Ising model on the NbO net, with J₁, J₂, J₃, J₄′ and h

The infinite NbO net consists of the integer points (x, y, z) with one or two odd coordinates, with metric R² = x² + y² + z². Each site has a spin σ = ±1, and H = Σ J σᵢσⱼ − Σ h σᵢ, counting each pair once, with couplings labelled by symmetry class.

class | R² | example | pairs per site
1 | 1 | (1,0,0) to (1,1,0) | 2
2 | 2 | (1,0,0) to (0,1,0) | 4
3 | 3 | (1,1,0) to (0,0,1) | 4
4′ | 4 | (−1,0,0) to (1,0,0), no site at its midpoint | 1

Bound the ground-state energy per site, E₀, for (J₁, J₂, J₃, J₄′, h) = (−20, 10, −4, 19, 4), (8, 2, −1, 3, 3), (5, 4, 2, 3, 25), (3, 1, 3, 1, 37), (−4, 2, 1, 2, 15) and (12, 6, 4, 1, 77).

With spatial averages M = ⟨σ⟩ and C = ⟨σᵢσⱼ⟩, the energy per site is E = 2J₁C₁ + 4J₂C₂ + 4J₃C₃ + J₄′C₄′ − hM. An inequality that holds in every state of a small cluster can be averaged over all the cluster's symmetry images. That makes it a linear constraint on these moments in any configuration, periodic or not. Below, a, b, c, … are the values on a cluster's sites, in order, and brackets give the classes of their pairs. Each step adds a constraint that the last optimum violates, and minimizes E again. The steps were picked from a wider search, with the final certificate known.

For (−20, 10, −4, 19, 4), E = −4M − 40C₁ + 40C₂ − 16C₃ + 19C₄′. Term by term, E ≥ −119 at the moments (M, C₁, C₂, C₃, C₄′) = (1, 1, −1, 1, −1).
On the pair a (−1,0,0), b (1,0,0) [in class 4′], L₁ = ⟨(1−a)(1−b)⟩ = 1 − 2M + C₄′ ≥ 0. It was −2 at the last optimum; now linear programming gives E ≥ −115 at (0, 1, −1, 1, −1).
On the right triangle a (1,0,0), b (0,1,0), c (1,1,0) [ac, bc in class 1; ab in 2], ⟨(a+b−c)²⟩ = 3 − 4C₁ + 2C₂ ≥ 1, as the sum is odd, so L₂ = 1 − 2C₁ + C₂ ≥ 0. It was −2; now E ≥ −75 at (0, 0, −1, 1, −1).
On (−1,0,0), (1,0,0), (0,1,0) [ac, bc in 2; ab in 4′], (a+b+c)² ≥ 1 gives L₃ = 1 + 2C₂ + C₄′ ≥ 0. It was −2; now E ≥ −55 at (0, 1/2, 0, 1, −1).
On (−1,0,0), (1,0,0), (0,1,1) [ac, bc in 3; ab in 4′], (a+b−c)² ≥ 1 gives L₄ = 1 − 2C₃ + C₄′ ≥ 0. It was −2; now E ≥ −41 at (1, 0, −1, 1, 1).
On (1,0,0), (0,1,0), (0,0,1) [all pairs in class 2], (a+b+c)² ≥ 1 gives L₅ = 1 + 3C₂ ≥ 0. It was −2; now E ≥ −119/3 at (1/3, 1/3, −1/3, 1/3, −1/3).
On the square a (0,−1,0), b (−1,0,0), c (1,0,0), d (0,1,0) [ab, ac, bd, cd in 2; ad, bc in 4′], ⟨(a+b+c+d−1)²⟩ = 5 − 8M + 8C₂ + 4C₄′ ≥ 1, so L₆ = 1 − 2M + 2C₂ + C₄′ ≥ 0. It was −2/3; now E ≥ −39 at (0, 1/2, 0, 0, −1).
The certificate is E + 39 = 20L₂ + 8L₃ + 8L₄ + 2L₆ + (1 + C₄′), in which no term is negative. From above, a search of periodic cells suggests σ = −1 only at (1,0,0), (0,1,0), (1,1,0), (2,1,0), (3,1,0), (0,0,1), (1,0,1), (0,1,1), (0,2,1), (0,3,1), (1,0,2), (1,0,3), with periods (2,2,2), (2,−2,2), (−2,2,2) (24-site cell). Per cell 12 of 48, 48 of 96, 48 of 96 and 24 of 24 pairs are antiparallel, which matches the optimum, so E₀ = −39.
Relative to the ordering energy (a uniformly random configuration’s energy minus this one’s), 39, the gap went 205%, 195%, 92%, 41%, 5.1%, 1.7%, 0, and dropping one constraint reopens it to 67% (L₂), 14% (L₃), 41% (L₄) or 1.7% (L₆). For general couplings the multipliers are −J₁ on L₂, (J₁ + 4J₂ − h)/2 on L₃, −2J₃ on L₄, h/2 on L₆ and (4J₃ + 2J₄′ − J₁ − 4J₂)/2 on (1 + C₄′). Varying h alone, the proof holds for 0 ≤ h ≤ 20.

For (8, 2, −1, 3, 3), E = −3M + 16C₁ + 8C₂ − 4C₃ + 3C₄′. With L₁ to L₆, E ≥ −65/3 at (2/3, −1, −1/3, 1, 1).
On the sites of L₂, (a+b+c)² ≥ 1 gives L₇ = 1 + 2C₁ + C₂ ≥ 0. It was −4/3; now E ≥ −12 at (1, −1, 1, 1, 1).
On (1,0,0), (1,1,0) [in class 1], L₈ = ⟨(1−a)(1−b)⟩ = 1 − 2M + C₁ ≥ 0. It was −2; now E ≥ −45/4 at (1/4, −1/2, 0, 1/4, −1/2).
On the tetrahedron a (1,0,0), b (0,1,0), c (1,1,0), d (1,0,1) [ac, ad, bc in 1; ab, cd in 2; bd in 3], ⟨(a+b+c+d−1)²⟩ = 5 − 8M + 6C₁ + 4C₂ + 2C₃ ≥ 1, so L₉ = 2 − 4M + 3C₁ + 2C₂ + C₃ ≥ 0. It was −1/4; now E ≥ −56/5 at (1/5, −3/5, 1/5, 1/5, −3/5).
On a (−1,0,0), b (1,0,0), c (0,1,0), d (0,0,1), e (0,1,1) [ce, de in 1; ac, ad, bc, bd, cd in 2; ae, be in 3; ab in 4′], ⟨(c+d+e−a−b)²⟩ = 5 + 4C₁ − 6C₂ − 4C₃ + 2C₄′ ≥ 1, so L₁₀ = 2 + 2C₁ − 3C₂ − 2C₃ + C₄′ ≥ 0. It was −4/5; now E ≥ −67/6 at (1/6, −1/2, 0, 1/6, −2/3).
On the octahedron a (1,0,0), b (0,1,0), c (1,1,0), d (0,0,1), e (1,0,1), f (0,1,1) [ac, ae, bc, bf, de, df in 1; ab, ad, bd, ce, cf, ef in 2; af, be, cd in 3], ⟨(a+b+c+d+e+f−1)²⟩ = 7 − 12M + 12C₁ + 12C₂ + 6C₃ ≥ 1, so L₁₁ = 1 − 2M + 2C₁ + 2C₂ + C₃ ≥ 0. It was −1/6; now E ≥ −11 at (0, −1/2, 0, 0, −1).
The certificate is E + 11 = (1/2)L₁ + (9/4)L₄ + (27/4)L₇ + (1/4)L₁₀ + L₁₁. Take σ = −1 only at (3,0,0), (0,1,0), (2,1,0), (1,2,0), (1,3,0), (0,0,1), (1,0,1), (2,1,1), (0,2,1), (1,1,2), (1,0,3), (0,1,3), with periods (2,2,2), (2,−2,2), (−2,2,2) (24-site cell). Per cell 36 of 48, 48 of 96, 48 of 96 and 24 of 24 pairs are antiparallel, which matches the optimum, so E₀ = −11.
Relative to the ordering energy, 11, the gap went 97%, 9.1%, 2.3%, 1.8%, 1.5%, 0, and dropping one constraint reopens it to 18% (L₄), 73% (L₇), 1.8% (L₁₀) or 1.5% (L₁₁). Dropping just L₁ costs nothing. The simpler choice of σ = −1 only where x + y ≡ 0 mod 2 (3-site cell) has moments (1/3, −1/3, −1/3, 1, 1), so the certificate's nonzero terms are L₁ = 4/3 and L₁₀ = 4/3, and it lies (1/2)·(4/3) + (1/4)·(4/3) = 1 above the lower bound.

For (5, 4, 2, 3, 25), E = −25M + 10C₁ + 16C₂ + 8C₃ + 3C₄′. With L₁ to L₁₁, E ≥ −17 at (4/5, 3/5, 1/5, −1, 3/5).
On the sites of L₄, (a+b+c)² ≥ 1 gives L₁₂ = 1 + 2C₃ + C₄′ ≥ 0. It was −2/5; now E ≥ −50/3 at (7/9, 5/9, 1/9, −7/9, 5/9).
On (1,1,0), (0,0,1) [in class 3], L₁₃ = ⟨(1−a)(1−b)⟩ = 1 − 2M + C₃ ≥ 0. It was −4/3; now E ≥ −13 at (2/3, 1/3, −1/3, 1/3, 1).
On a (0,0,−1), b (0,−1,0), c (−1,0,0), d (1,0,0), e (0,1,0), f (1,1,0), g (0,0,1), k (1,0,1), add these lines, whose means follow the arrows:
  −4(a + b + d + e + f + g + k) → −28M
  2(df + dk + ef + gk) → 8C₁
  2(ab + ad + ae + bd + bg + de + dg + eg + fk) + ac + bc → 20C₂
  2(af + bk + ek + fg) → 8C₃
  2(ag + be) → 4C₄′
  ak + bf − (cf + ck) → 0, in a further class 5, with R² = 5
Over 2⁸ states the least sum is −12, so L₁₄ = 3 − 7M + 2C₁ + 5C₂ + 2C₃ + C₄′ ≥ 0. It was −1; now E ≥ −80/7 at (3/7, −1/7, 1/7, −1/7, −1/7).
On a (0,0,−1), b (1,0,−1), c (0,−1,0), d (1,−1,0), e (1,0,0), f (0,1,0), g (1,1,0), k (0,0,1), l (1,0,1), add:
  −2(b + d + g + l) − 4(a + c + e + f + k) → −28M
  ab + be + cd + de + eg + el + fg + kl → 8C₁
  2(ac + af + ck + fk) + ae + ce + ef + ek → 12C₂
  ad + ag + bc + bf + cl + dk + fl + gk → 8C₃
  2(ak + cf) → 4C₄′
Over 2⁹ states the least sum is −12, so L₁₅ = 3 − 7M + 2C₁ + 3C₂ + 2C₃ + C₄′ ≥ 0. It was −2/7; now E ≥ −11 at (1/2, 0, 0, 0, 1/2).
The certificate is E + 11 = 2L₁₁ + (3/2)L₁₄ + (3/2)L₁₅. Take σ = −1 only at (0,1,0), (0,0,1), (2,0,1), (2,1,1), (1,2,1), (0,3,1), (0,1,2), (1,0,3), with periods (2,2,2), (2,−2,2), (−2,2,2) (24-site cell). Per cell 28 of 48, 48 of 96, 48 of 96 and 16 of 24 pairs are antiparallel, and the moments are (1/3, −1/6, 0, 0, −1/3), so E₀ = −11.
Relative to the ordering energy, 11, the gap went 55%, 52%, 18%, 3.9%, 0, and dropping one constraint reopens it to 6.6% (L₁₁), 9.1% (L₁₄) or 3.9% (L₁₅). The simpler choice of σ = −1 only at (0,0,1), (0,1,1), with periods (2,0,0), (0,2,0), (0,0,2) (6-site cell) has moments (1/3, 1/3, −1/3, −1/3, 1), so the certificate's nonzero term is L₁₅ = 2/3, and it lies (3/2)·(2/3) = 1 above the lower bound.

For (3, 1, 3, 1, 37), E = −37M + 6C₁ + 4C₂ + 12C₃ + C₄′. With L₁ to L₁₅, E ≥ −92/5 at (11/15, 7/15, −1/15, 7/15, 3/5).
On the sites of L₁₁, ⟨(a+b+c+d+e+f−3)²⟩ = 15 − 36M + 12C₁ + 12C₂ + 6C₃ ≥ 1, so L₁₆ = 7 − 18M + 6C₁ + 6C₂ + 3C₃ ≥ 0. It was −12/5; now E ≥ −52/3 at (1/3, −1/3, 1/3, −1/3, −1/3).
On a (0,0,−1), b (0,−1,0), c (−1,0,0), d (1,0,0), e (−1,1,0), f (0,1,0), g (1,1,0), k (0,−1,1), l (−1,0,1), m (0,0,1), o (1,0,1), p (0,1,1), add:
  −2(a + k) − 3b − 4(c + d + e + g + l + o) − 5f − 7(m + p) → −50M
  2(fp + mp) + ce + cl + dg + do + ef + fg + km + lm + mo → 13C₁
  cm + dm + el + ep + fm + go + gp + lp + op − ab → 8C₂
  ae + ag + bl + bo + ck + cp + dk + dp + em + fl + fo + gm → 12C₃
  am + bf + cd → 3C₄′
  bp − fk → 0, in class 5
Over 2¹² states the least sum is −22, so L₁₇ = 22 − 50M + 13C₁ + 8C₂ + 12C₃ + 3C₄′ ≥ 0. It was −4/3; now E ≥ −154/9 at (5/9, 1/9, 1/3, 1/9, 1/9).
The certificate is E + 154/9 = (1/2)L₁ + (7/6)L₈ + (26/3)L₁₃ + (4/9)L₁₆ + (1/6)L₁₇. Take σ = −1 only at (1,0,0), (0,0,1), (0,2,1), (0,1,2), with periods (2,2,0), (2,−2,0), (1,1,3) (18-site cell). Per cell 16 of 36, 24 of 72, 32 of 72 and 8 of 18 pairs are antiparallel, which matches the optimum, so E₀ = −154/9.
Relative to the ordering energy, 154/9, the gap went 7.5%, 1.3%, 0, and dropping one constraint reopens it to 1.3% (L₁), 2.3% (L₈), 53% (L₁₃), 3.7% (L₁₆) or 1.3% (L₁₇). As M = 5/9 − (1/2)L₁ − (5/6)L₈ − (4/3)L₁₃ − (2/9)L₁₆ + (1/6)L₁₇, any configuration within ε of E₀ has 5/9 − ε ≤ M ≤ 5/9 + ε.

For (−4, 2, 1, 2, 15), E = −15M − 8C₁ + 8C₂ + 4C₃ + 2C₄′. With L₁ to L₁₇, E ≥ −47/4 at (7/12, 1/2, 0, 1/6, 1/6).
On (1,0,0), (0,1,0) [in class 2], L₁₈ = ⟨(1−a)(1−b)⟩ = 1 − 2M + C₂ ≥ 0. It was −1/6; now E ≥ −23/2 at (1/2, 1/2, 0, 0, 0).
On the regular octahedron a (0,0,−1), b (0,−1,0), c (−1,0,0), d (1,0,0), e (0,1,0), f (0,0,1) [ab, ac, ad, ae, bc, bd, bf, ce, cf, de, df, ef in 2; af, be, cd in 4′], ⟨(a+b+c+d+e+f−3)²⟩ = 15 − 36M + 24C₂ + 6C₄′ ≥ 1, so L₁₉ = 7 − 18M + 12C₂ + 3C₄′ ≥ 0. It was −2; now E ≥ −11 at (1/3, 1/2, 0, −1/3, −1/3).
On a (0,−1,−1), b (0,0,−1), c (1,0,−1), d (2,0,−1), e (0,1,−1), f (0,−1,0), g (1,−1,0), k (2,−1,0), l (1,0,0), m (0,1,0), o (1,1,0), p (2,1,0), r (0,−1,1), s (0,0,1), t (1,0,1), u (2,0,1), v (0,1,1), add:
  a + e + r + v − 2(d + k + p + u) − 8(b + f + l + m + s) → −44M
  −(ab + af + be + em + fr + mv + rs + sv) − 2(bc + fg + mo + st) − 4(cl + gl + lo + lt) → −32C₁
  3(bl + fl + lm + ls) + bf + bm + cg + co + dl + fs + gt + kl + lp + lu + ms + ot → 24C₂
  al + bg + bo + cf + cm + el + ft + gs + lr + lv + mt + os → 12C₃
  5(bs + fm) + du + kp → 12C₄′
  bk + bp + df + dm + fu + ks + mu + ps − (ao + at + cr + cv + eg + et + gv + or) → 0, in a further class 6, with R² = 6
Over 2¹⁷ states the least sum is −36, so L₂₀ = 9 − 11M − 8C₁ + 6C₂ + 3C₃ + 3C₄′ ≥ 0. It was −2/3; now E ≥ −97/9 at (5/9, 11/18, 2/9, 1/9, 1/9).
The certificate is E + 97/9 = (1/6)L₁ + (8/3)L₂ + 3L₁₃ + (5/18)L₁₉ + (1/3)L₂₀. Take σ = −1 only at (0,0,1), (0,1,1), with periods (0,2,0), (2,0,2), (2,0,−2) (12-site cell). Per cell 4 of 24, 16 of 48, 16 of 48 and 4 of 12 pairs are antiparallel, and the moments are (2/3, 2/3, 1/3, 1/3, 1/3), so −97/9 ≤ E₀ ≤ −32/3. The gap, (1/3)·(1/3) = 1/9, comes from L₂₀ = 1/3. The search did not close it.
Relative to the ordering energy, 32/3, the gap went 10%, 7.8%, 3.1%, 1.0%, and dropping one constraint widens it to 1.3% (L₁), 16% (L₂), 14% (L₁₃), 5.8% (L₁₉) or 3.1% (L₂₀). The simpler choice of σ = −1 only at (0,0,1), (0,1,1), with periods (2,0,0), (0,2,0), (0,0,2) (6-site cell) has moments (1/3, 1/3, −1/3, −1/3, 1), so the certificate's nonzero terms are L₁ = 4/3 and L₂₀ = 8/3, and it lies (1/6)·(4/3) + (1/3)·(8/3) = 10/9 above the lower bound.

For (12, 6, 4, 1, 77), E = −77M + 24C₁ + 24C₂ + 16C₃ + C₄′. With L₁ to L₂₀, E ≥ −187/6 at (1/3, −1/6, 1/6, −1/3, −1/6).
On a cluster of 15 sites, optimized weights (not listed), checked on all 2¹⁵ states, give L₂₁ = 19 − 46M + 14C₁ + 14C₂ + 13C₃ + 2C₄′ ≥ 0. It was −1; now E ≥ −277/9 at (4/9, 1/45, 1/5, −1/9, −1/9).
The certificate is E + 277/9 = (1/6)L₁ + (3/2)L₁₃ + (109/36)L₁₆ + (5/12)L₂₁. Take σ = −1 only at (0,3,−1), (0,1,0), (0,0,1), (0,2,1), (0,3,1), (0,1,2), (0,3,3), (0,1,4), (1,1,4), (1,3,4), with periods (2,2,0), (2,−2,0), (0,0,6) (36-site cell). Per cell 32 of 72, 64 of 144, 80 of 144 and 20 of 36 pairs are antiparallel, and the moments are (4/9, 1/9, 1/9, −1/9, −1/9), so E₀ = −277/9.
Relative to the ordering energy, 277/9, the gap went 1.3%, 0, and dropping one constraint reopens it to 0.059% (L₁), 2.4% (L₁₃), 14% (L₁₆) or 1.3% (L₂₁). The simpler choice of σ = −1 only at (0,1,0), (0,0,1), (0,1,2), (0,1,3), with periods (0,2,0), (2,0,2), (2,0,−2) (12-site cell) has moments (1/3, 0, 0, −1/3, 1/3), so the certificate's nonzero term is L₁ = 2/3, and it lies (1/6)·(2/3) = 1/9 above the lower bound.

The searches whose results were kept took 4 s.